One electron in BHe₂⁸⁺, with neighbouring nuclei 0.8 bohr apart

Nuclei of charges 5, 2 and 2 are fixed in that order on a line, 0.8 bohr apart. In atomic units and in the continuum, an electron has h = −∇²/2 − Σ Zₖ/rₖ. Bound its lowest level E.

Final and intermediate bounds are rounded outwards (lower ones down, upper ones up), with their coefficients rounded in the safe direction. Gaps come from the printed bounds.

1. The united atom. With kinetic shares 5/9, 2/9, 2/9, h is an average of atoms of charge 9, so E ≥ −9²/2 = −40.5.

2. One function on each nucleus. With K = (κ² − ∇²)/2, each 1/rₖ is K/κ on e^(−κrₖ) and at most K/(2κ) on its K-orthogonal complement (Coulomb Sturmians). In K's inner product their normalized overlap is S = (1 + κd)e^(−κd) at distance d. So h's nth level is at least −κ²/2 if Σ Zₖ + λₙ ≤ 2κ, where λₙ is the nth largest eigenvalue of SₖₗZₗ.
At κ = 7.02, S is at most 0.0241 (d = 0.8) and 0.0002 (d = 1.6), and λ₁ is at most the largest row sum with the weights 1, 0.04, 0.01:
nucleus 1: 5 + 0.08·0.0241 + 0.02·0.0002 ≤ 5.002
nucleus 2: 2 + (5.02·0.0241)/0.04 ≤ 5.025
nucleus 3: 2 + (0.08·0.0241 + 5·0.0002)/0.01 ≤ 2.293
As 9 + 5.025 ≤ 2·7.02, E ≥ −7.02²/2 ≥ −24.65.

3. A ball around each nucleus. For any vector field F, −∇² ≥ div F − F². Take F outward, of size Z(1 − x²) with x = r/a, in disjoint balls of radius a, and zero outside. In a ball that leaves the potential −W, with W ≤ Z²(1 − x²)²/2 + 2Zx/a + Σ Zₖ/(dₖ − ax), summed over the other nuclei at distances dₖ. That sum is convex, so it lies below its chord. The resulting quartic is convex for x ≥ 0.6, and below that x² − x⁴/2 ≥ 0.82x². Outside the balls the attraction is harmonic, so it peaks on a surface, where it's below W. Hence E ≥ −max W.
Nucleus 1, a = 0.52: the chord runs from 2/0.8 + 2/1.6 = 3.75 to 2/0.28 + 2/1.08 ≤ 8.995, so
W ≤ 16.25 + 24.48x − 25x² + 25x⁴/2 ≤ max(16.25 + 24.48²/(4·20.5), 28.23) = 28.23.
Nucleus 2, a = 0.28: the chord runs from 7/0.8 = 8.75 to 7/0.52 ≤ 13.47, so
W ≤ 10.75 + 19.01x − 4x² + 2x⁴ ≤ max(10.75 + 0.6·19.01 − 0.36·3.28, 27.76) = 27.76.
Nucleus 3, a = 0.28: the chord runs from 2/0.8 + 5/1.6 = 5.625 to 2/0.52 + 5/1.32 ≤ 7.635, so
W ≤ 7.625 + 16.30x − 4x² + 2x⁴ ≤ max(7.625 + 0.6·16.30 − 0.36·3.28, 21.925) ≤ 21.93.
So E ≥ −28.23.

4. A trial state. Put e^(−s) at nucleus 1, with s = 5r. Its kinetic energy is (1/2)·5², and its potential is 5·v(s), with v = 1/s − (1/s + 1)e^(−2s).
Charge 5 at the centre: v = 1.
Charge 2 at distance 0.8: s = 4 and v ≥ 0.24958.
Charge 2 at distance 1.6: s = 8 and v ≥ 0.12499.
So E ≤ (1/2)·5² − 5·(5 + 2·0.24958 + 2·0.12499) ≤ −16.24.

Result: −24.65 ≤ E ≤ −16.24. Relative to the trial state's total binding, 16.24, the gaps are 149% (united atom), 51.8% (Sturmians) and 73.8% (balls). The nuclei repel by 14/0.8 + 10/1.6 = 23.75, so the total is at least −0.9, above the −25/2 of separated nuclei.

Second case. Nuclei of charges 5, 2 and 2 are fixed in that order on a line, 1.2 bohr apart.

1. The united atom. As in the last case.

2. A ball around each nucleus.
Nucleus 1, a = 0.78: the chord runs from 2/1.2 + 2/2.4 = 2.5 to 2/0.42 + 2/1.62 ≤ 5.997, so
W ≤ 15 + 16.32x − 25x² + 25x⁴/2 ≤ max(15 + 16.32²/(4·20.5), 18.82) = 18.82.
Nucleus 2, a = 0.42: the chord runs from 7/1.2 ≤ 5.834 to 7/0.78 ≤ 8.975, so
W ≤ 7.834 + 12.67x − 4x² + 2x⁴ ≤ max(7.834 + 0.6·12.67 − 0.36·3.28, 18.504) ≤ 18.51.
Nucleus 3, a = 0.42: the chord runs from 2/1.2 + 5/2.4 = 3.75 to 2/0.78 + 5/1.98 ≤ 5.090, so
W ≤ 5.75 + 10.87x − 4x² + 2x⁴ ≤ max(5.75 + 0.6·10.87 − 0.36·3.28, 14.62) = 14.62.
So E ≥ −18.82.

3. A trial state. Put e^(−s) at nucleus 1, with s = 5r. Its kinetic energy is (1/2)·5², and its potential is 5·v(s), with v = 1/s − (1/s + 1)e^(−2s).
Charge 5 at the centre: v = 1.
Charge 2 at distance 1.2: s = 6 and v ≥ 0.16665.
Charge 2 at distance 2.4: s = 12 and v ≥ 0.083333.
So E ≤ (1/2)·5² − 5·(5 + 2·0.16665 + 2·0.083333) ≤ −14.99.

Result: −18.82 ≤ E ≤ −14.99. Relative to the trial state's total binding, 14.99, the gaps are 170% (united atom) and 25.6% (balls). The nuclei repel by 14/1.2 + 10/2.4 ≥ 15.83, so the total is at least −2.99, above the −25/2 of separated nuclei.

Third case. Nuclei of charges 5, 2 and 2 are fixed in that order on a line, 1.65 bohr apart.

1. The united atom. As in the last case.

2. A ball around each nucleus.
Nucleus 1, a = 1.155: the chord runs from 2/1.65 + 2/3.3 ≤ 1.819 to 2/0.495 + 2/2.145 ≤ 4.973, so
W ≤ 14.319 + 11.82x − 25x² + 25x⁴/2 ≤ max(14.319 + 11.82²/(4·20.5), 13.639) ≤ 16.03.
Nucleus 2, a = 0.495: the chord runs from 7/1.65 ≤ 4.243 to 7/1.155 ≤ 6.061, so
W ≤ 6.243 + 9.899x − 4x² + 2x⁴ ≤ max(6.243 + 0.6·9.899 − 0.36·3.28, 14.142) ≤ 14.15.
Nucleus 3, a = 0.495: the chord runs from 2/1.65 + 5/3.3 ≤ 2.728 to 2/1.155 + 5/2.805 ≤ 3.515, so
W ≤ 4.728 + 8.868x − 4x² + 2x⁴ ≤ max(4.728 + 0.6·8.868 − 0.36·3.28, 11.596) ≤ 11.60.
So E ≥ −16.03.

3. A trial state. Put e^(−s) at nucleus 1, with s = 5r. Its kinetic energy is (1/2)·5², and its potential is 5·v(s), with v = 1/s − (1/s + 1)e^(−2s).
Charge 5 at the centre: v = 1.
Charge 2 at distance 1.65: s = 8.25 and v ≥ 0.12121.
Charge 2 at distance 3.3: s = 16.5 and v ≥ 0.060606.
So E ≤ (1/2)·5² − 5·(5 + 2·0.12121 + 2·0.060606) ≤ −14.31.

Result: −16.03 ≤ E ≤ −14.31. Relative to the trial state's total binding, 14.31, the gaps are 183% (united atom) and 12.0% (balls). The nuclei repel by 14/1.65 + 10/3.3 ≥ 11.51, so the total is at least −4.52, above the −25/2 of separated nuclei.